Squares of differential operators for a quartic dispersion

(a) On the line, with p = −i d/dx, let H = p⁴ + (1/2)px²p + 2p² + 2x⁴. Enclose E₀, the infimum of ⟨H⟩.
(b) As in (a), with H = p⁴ + px²p + 2p² + 2x⁴.
(c) As in (a), with H = p⁴ + 4px²p + 2p² + 2x⁴.

Bounds are rounded outwards (lower ones down, upper ones up). Gaps and percentages come from the rounded numbers as printed.

(a) H is real, so take ψ real. Products are reduced by parts: ∫fψψ′ = −½∫f′ψ², ∫fψ′ψ″ = −½∫f′ψ′² and ∫fψψ″ = ∫(½f″ψ² − fψ′²).

The squares
  ‖ψ″ − (1/4)x²ψ + (1/2)ψ‖² = ⟨p⁴ + (1/2)px²p − p² + (1/16)x⁴ − (1/4)x² − 1/4⟩
  (31/16)‖x²ψ − (22/31)ψ‖² = ⟨(31/16)x⁴ − (11/4)x² + 121/124⟩
  3‖ψ′ + xψ‖² = ⟨3p² + 3x² − 3⟩
add up to ⟨H − 141/62⟩, so E₀ ≥ 141/62 > 2.274.

Mixing xψ′ into the squares does better:
  ‖ψ″ + (7/5)x²ψ + (9/5)xψ′ + (23/30)ψ‖² = ⟨p⁴ + (11/25)px²p − (10/3)p² + (49/25)x⁴ − (406/75)x² + 1807/900⟩
  (1/25)‖x²ψ + (7/6)xψ′ − ψ‖² = ⟨(49/900)px²p + (1/25)x⁴ − (11/50)x² + 13/150⟩
  (1/180)‖xψ′‖² = ⟨(1/180)px²p⟩
  (16/3)‖ψ′ + (41/40)xψ‖² = ⟨(16/3)p² + (1681/300)x² − 82/15⟩
  (3/100)‖xψ‖² = ⟨(3/100)x²⟩
These add up to ⟨H − 607/180⟩, so E₀ ≥ 607/180 > 3.372.

The state e^(−x²/2) has ⟨p⁴⟩ = 3/4, ⟨px²p⟩ = 3/4, ⟨p²⟩ = 1/2 and ⟨x⁴⟩ = 3/4, so E₀ ≤ 3/4 + 3/8 + 1 + 3/2 = 29/8 = 3.625.

The state (1 + x²/4)e^(−3x²/4) has ⟨p⁴⟩ = 273/304, ⟨px²p⟩ = 179/228, ⟨p²⟩ = 127/228 and ⟨x⁴⟩ = 299/513, so E₀ ≤ 273/304 + 179/456 + 127/114 + 598/513 = 29305/8208 < 3.571.

So 3.372 ≤ E₀ ≤ 3.571, a gap of 6.1% of the height above the least value of H's Weyl symbol (3.27). Numerically (uncertified) E₀ ≈ 3.5229. On the same scale the lower bounds 2.274 and 3.372 miss it by 38% and 4.6%, and the upper bounds 3.625 and 3.571 by 3.1% and 1.5%.

(b) The squares
  ‖ψ″ − (1/2)x²ψ + (2/3)ψ‖² = ⟨p⁴ + px²p − (4/3)p² + (1/4)x⁴ − (2/3)x² − 5/9⟩
  (7/4)‖x²ψ − (16/21)ψ‖² = ⟨(7/4)x⁴ − (8/3)x² + 64/63⟩
  (10/3)‖ψ′ + xψ‖² = ⟨(10/3)p² + (10/3)x² − 10/3⟩
add up to ⟨H − 181/63⟩, so E₀ ≥ 181/63 > 2.873.

Mixing xψ′ into the squares does better:
  ‖ψ″ + (141/100)x²ψ + (39/20)xψ′ + (41/50)ψ‖² = ⟨p⁴ + (393/400)px²p − (359/100)p² + (19881/10000)x⁴ − (59361/10000)x² + 9467/5000⟩
  (119/10000)‖x²ψ + (15/17)xψ′ − (62/119)ψ‖² = ⟨(63/6800)px²p + (119/10000)x⁴ − (439/10000)x² + 5177/595000⟩
  (7/850)‖xψ′ − (3/7)ψ‖² = ⟨(7/850)px²p + 3/595⟩
  (559/100)‖ψ′ + (578/559)xψ‖² = ⟨(559/100)p² + (83521/13975)x² − 289/50⟩
  (99/27950)‖xψ‖² = ⟨(99/27950)x²⟩
These add up to ⟨H − 2711/700⟩, so E₀ ≥ 2711/700 > 3.872.

The state e^(−x²/2) has ⟨p⁴⟩ = 3/4, ⟨px²p⟩ = 3/4, ⟨p²⟩ = 1/2 and ⟨x⁴⟩ = 3/4, so E₀ ≤ 3/4 + 3/4 + 1 + 3/2 = 4.

So 3.872 ≤ E₀ ≤ 4.000, a gap of 3.7% of the height above the least value of H's Weyl symbol (3.43). Numerically (uncertified) E₀ ≈ 3.9342. On the same scale the lower bounds 2.873 and 3.872 miss it by 31% and 1.8%, and the upper by 1.9%.

(c) The squares
  ‖ψ″ − (7/5)x²ψ + (5/4)ψ‖² = ⟨p⁴ + (14/5)px²p − (5/2)p² + (49/25)x⁴ − (7/2)x² − 99/80⟩
  (1/25)‖x²ψ‖² = ⟨(1/25)x⁴⟩
  (6/5)‖xψ′‖² = ⟨(6/5)px²p⟩
  (9/2)‖ψ′ + (79/90)xψ‖² = ⟨(9/2)p² + (6241/1800)x² − 79/20⟩
  (59/1800)‖xψ‖² = ⟨(59/1800)x²⟩
add up to ⟨H − 83/16⟩, so E₀ ≥ 83/16 > 5.187.

Mixing xψ′ into the squares does better:
  ‖ψ″ + (7/5)x²ψ + (13/5)xψ′ + (6/5)ψ‖² = ⟨p⁴ + (99/25)px²p − 5p² + (49/25)x⁴ − (189/25)x² + 28/25⟩
  (1/25)‖x²ψ + xψ′ − ψ‖² = ⟨(1/25)px²p + (1/25)x⁴ − (1/5)x² + 2/25⟩
  7‖ψ′ + (184/175)xψ‖² = ⟨7p² + (33856/4375)x² − 184/25⟩
  (94/4375)‖xψ‖² = ⟨(94/4375)x²⟩
These add up to ⟨H − 154/25⟩, so E₀ ≥ 154/25 = 6.16.

The state e^(−x²/2) has ⟨p⁴⟩ = 3/4, ⟨px²p⟩ = 3/4, ⟨p²⟩ = 1/2 and ⟨x⁴⟩ = 3/4, so E₀ ≤ 3/4 + 3 + 1 + 3/2 = 25/4 = 6.25.

So 6.160 ≤ E₀ ≤ 6.250, a gap of 2.1% of the height above the least value of H's Weyl symbol (4.22). Numerically (uncertified) E₀ ≈ 6.2242. On the same scale the lower bounds 5.187 and 6.160 miss it by 25% and 1.5%, and the upper by 0.61%.